A one-dimensional mixture of three Bose gases and two Fermi gases with contact repulsion

Spinless particles fill an infinite line, with ħ = 1, total density 1 and pair potentials λc δ(x − x′). We bound the ground-state energy per particle, E, at λ = 0.05, 0.2, 0.5 and 2.

Species | Density | Mass | c with A | c with B | c with C | c with D | c with E
A (boson) | 0.1 | 1 | 5 | 1 | 2 | 1 | 2
B (boson) | 0.2 | 1 | 1 | 2 | 1 | 1 | 1
C (boson) | 0.5 | 5 | 2 | 1 | 4 | 2 | 1
D (fermion) | 0.1 | 5 | 1 | 1 | 2 | – | 1
E (fermion) | 0.1 | 2 | 2 | 1 | 1 | 1 | –

Bounds on E and e(γ) are rounded outwards (lower ones down, upper ones up). Gaps come from the printed numbers.

A Lieb–Liniger gas of density n, inverse mass μ and coupling g has the energy density μn³e(γ)/2, with γ = g/(μn). Here e rises from γ at weak coupling to π²/3, and is enclosed from its integral equation, at the unrounded γ. The lowest state of any symmetry is bosonic, so this is a lower bound for any set of species that share μ and g. Split H into such pieces, where the μ's of those that hold a species add to at most its 1/mass, and the g's of those that hold a pair to at most its λc. The pieces' energies add to a lower bound. Like fermions never meet, so their coupling counts as ∞.

λ | Piece | n | μ | g | γ | e(γ) ≥ | Energy
0.05 | ABCDE | 1 | 0.079 | 0.05 | 0.633 | 0.4448 | 0.01757
0.05 | AC | 0.6 | 0.044 | 0.05 | 1.89 | 1.012 | 0.00481
0.05 | AE | 0.2 | 0.11 | 0.05 | 2.27 | 1.141 | 0.00050
0.05 | CD | 0.6 | 0.044 | 0.05 | 1.89 | 1.012 | 0.00481
0.05 | A | 0.1 | 0.767 | 0.1 | 1.30 | 0.7795 | 0.00030
0.05 | B | 0.2 | 0.921 | 0.05 | 0.271 | 0.2161 | 0.00080
0.05 | C | 0.5 | 0.033 | 0.05 | 3.03 | 1.359 | 0.00280
0.05 | D | 0.1 | 0.077 | ∞ | ∞ | 3.289 | 0.00013
0.05 | E | 0.1 | 0.311 | ∞ | ∞ | 3.289 | 0.00051
So E ≥ 0.0322.
0.2 | ABCDE | 1 | 0.11 | 0.2 | 1.82 | 0.9853 | 0.05419
0.2 | AC | 0.6 | 0.039 | 0.2 | 8.55 | 2.196 | 0.00925
0.2 | AE | 0.2 | 0.33 | 0.2 | 3.03 | 1.359 | 0.00179
0.2 | CD | 0.6 | 0.039 | 0.2 | 8.55 | 2.196 | 0.00925
0.2 | A | 0.1 | 0.521 | 0.4 | 7.68 | 2.114 | 0.00055
0.2 | B | 0.2 | 0.89 | 0.2 | 1.12 | 0.6982 | 0.00249
0.2 | C | 0.5 | 0.012 | 0.2 | 33.3 | 2.929 | 0.00220
0.2 | D | 0.1 | 0.051 | ∞ | ∞ | 3.289 | 0.00008
0.2 | E | 0.1 | 0.06 | ∞ | ∞ | 3.289 | 0.00010
So E ≥ 0.0799.
0.5 | ABCDE | 1 | 0.16 | 0.5 | 3.13 | 1.384 | 0.1107
0.5 | AC | 0.6 | 0.022 | 0.5 | 37.9 | 2.969 | 0.0071
0.5 | AE | 0.2 | 0.34 | 0.5 | 7.35 | 2.081 | 0.0028
0.5 | CD | 0.6 | 0.018 | 0.5 | 46.3 | 3.023 | 0.0059
0.5 | A | 0.1 | 0.478 | 1 | 20.9 | 2.745 | 0.0007
0.5 | B | 0.2 | 0.84 | 0.5 | 2.98 | 1.345 | 0.0045
0.5 | D | 0.1 | 0.022 | ∞ | ∞ | 3.289 | 0.00004
So E ≥ 0.131. Unused coupling: CC 0.5.
2 | ABCDE | 1 | 0.2 | 2 | 10.0 | 2.310 | 0.2310
2 | AE | 0.2 | 0.3 | 2 | 33.3 | 2.929 | 0.0035
2 | A | 0.1 | 0.5 | 6 | 120 | 3.182 | 0.0008
2 | B | 0.2 | 0.8 | 2 | 12.5 | 2.461 | 0.0079
So E ≥ 0.243. Unused coupling: AC 2, CC 6, CD 2.

From above, a group of species shares one Lieb–Liniger wavefunction, with μ averaged over its particles and g over its pairs. Groups that overlap are independent, and add the mean field λc n n′ for each two of their species. Separate domains divide the line; n is then the density inside one, and its energy is weighted by its share.

λ | Group | Domain (share) | n | μ | g | γ | e(γ) ≤ | Energy
0.05 | A | 1 (1) | 0.1 | 1 | 0.25 | 2.50 | 1.212 | 0.00061
0.05 | B | 1 (1) | 0.2 | 1 | 0.1 | 0.500 | 0.3660 | 0.00146
0.05 | C | 1 (1) | 0.5 | 0.2 | 0.2 | 2.00 | 1.051 | 0.01314
0.05 | D | 1 (1) | 0.1 | 0.2 | ∞ | ∞ | 3.290 | 0.00033
0.05 | E | 1 (1) | 0.1 | 0.5 | ∞ | ∞ | 3.290 | 0.00082
Mean field adds 0.02250, so E ≤ 0.0389.
0.2 | A | 1 (0.23) | 10/23 | 1 | 1 | 2.30 | 1.151 | 0.01088
0.2 | D | 1 (0.23) | 10/23 | 0.2 | ∞ | ∞ | 3.290 | 0.00622
0.2 | B | 2 (0.77) | 20/77 | 1 | 0.4 | 1.54 | 0.8786 | 0.00593
0.2 | C | 2 (0.77) | 50/77 | 0.2 | 0.8 | 6.16 | 1.941 | 0.04092
0.2 | E | 2 (0.77) | 10/77 | 0.5 | ∞ | ∞ | 3.290 | 0.00139
Mean field adds 0.05285, so E ≤ 0.1182.
0.5 | A | 1 (0.22) | 5/11 | 1 | 2.5 | 5.50 | 1.848 | 0.0191
0.5 | D | 1 (0.22) | 5/11 | 0.2 | ∞ | ∞ | 3.290 | 0.0068
0.5 | B | 2 (0.78) | 10/39 | 1 | 1 | 3.90 | 1.564 | 0.0103
0.5 | C | 2 (0.78) | 25/39 | 0.2 | 2 | 15.6 | 2.595 | 0.0533
0.5 | E | 2 (0.78) | 5/39 | 0.5 | ∞ | ∞ | 3.290 | 0.0014
Mean field adds 0.1317, so E ≤ 0.223.
2 | AB | 1 (0.34) | 15/17 | 1 | 34/9 | 4.28 | 1.641 | 0.1916
2 | C | 2 (0.44) | 25/22 | 0.2 | 8 | 35.2 | 2.947 | 0.1903
2 | D | 3 (0.09) | 10/9 | 0.2 | ∞ | ∞ | 3.290 | 0.0406
2 | E | 4 (0.13) | 10/13 | 0.5 | ∞ | ∞ | 3.290 | 0.0487
So E ≤ 0.472.

Method | λ = 0.05 | λ = 0.2 | λ = 0.5 | λ = 2
E ≥, pieces of one species (0.04 s per λ) | 0.0163 | 0.0333 | 0.043 | 0.052
E ≥, pieces of up to two species (0.2 s) | 0.0261 | 0.0586 | 0.082 | 0.116
E ≥, pieces of up to three species (0.3 s) | 0.0313 | 0.0749 | 0.112 | 0.169
E ≥, pieces of up to four species (0.5 s) | 0.0317 | 0.0779 | 0.123 | 0.207
E ≥, pieces of up to five species (0.5 s) | 0.0322 | 0.0799 | 0.131 | 0.243
E ≤, all independent | 0.0389 | 0.1234 | 0.269 | 0.953
E ≤, one group | 0.7732 | 0.7732 | 0.774 | 0.774
E ≤, all apart | 0.0965 | 0.2139 | 0.327 | 0.499
E ≤, best grouping | 0.0389 | 0.1182 | 0.223 | 0.472
best gap/upper bound | 17% | 32% | 41% | 49%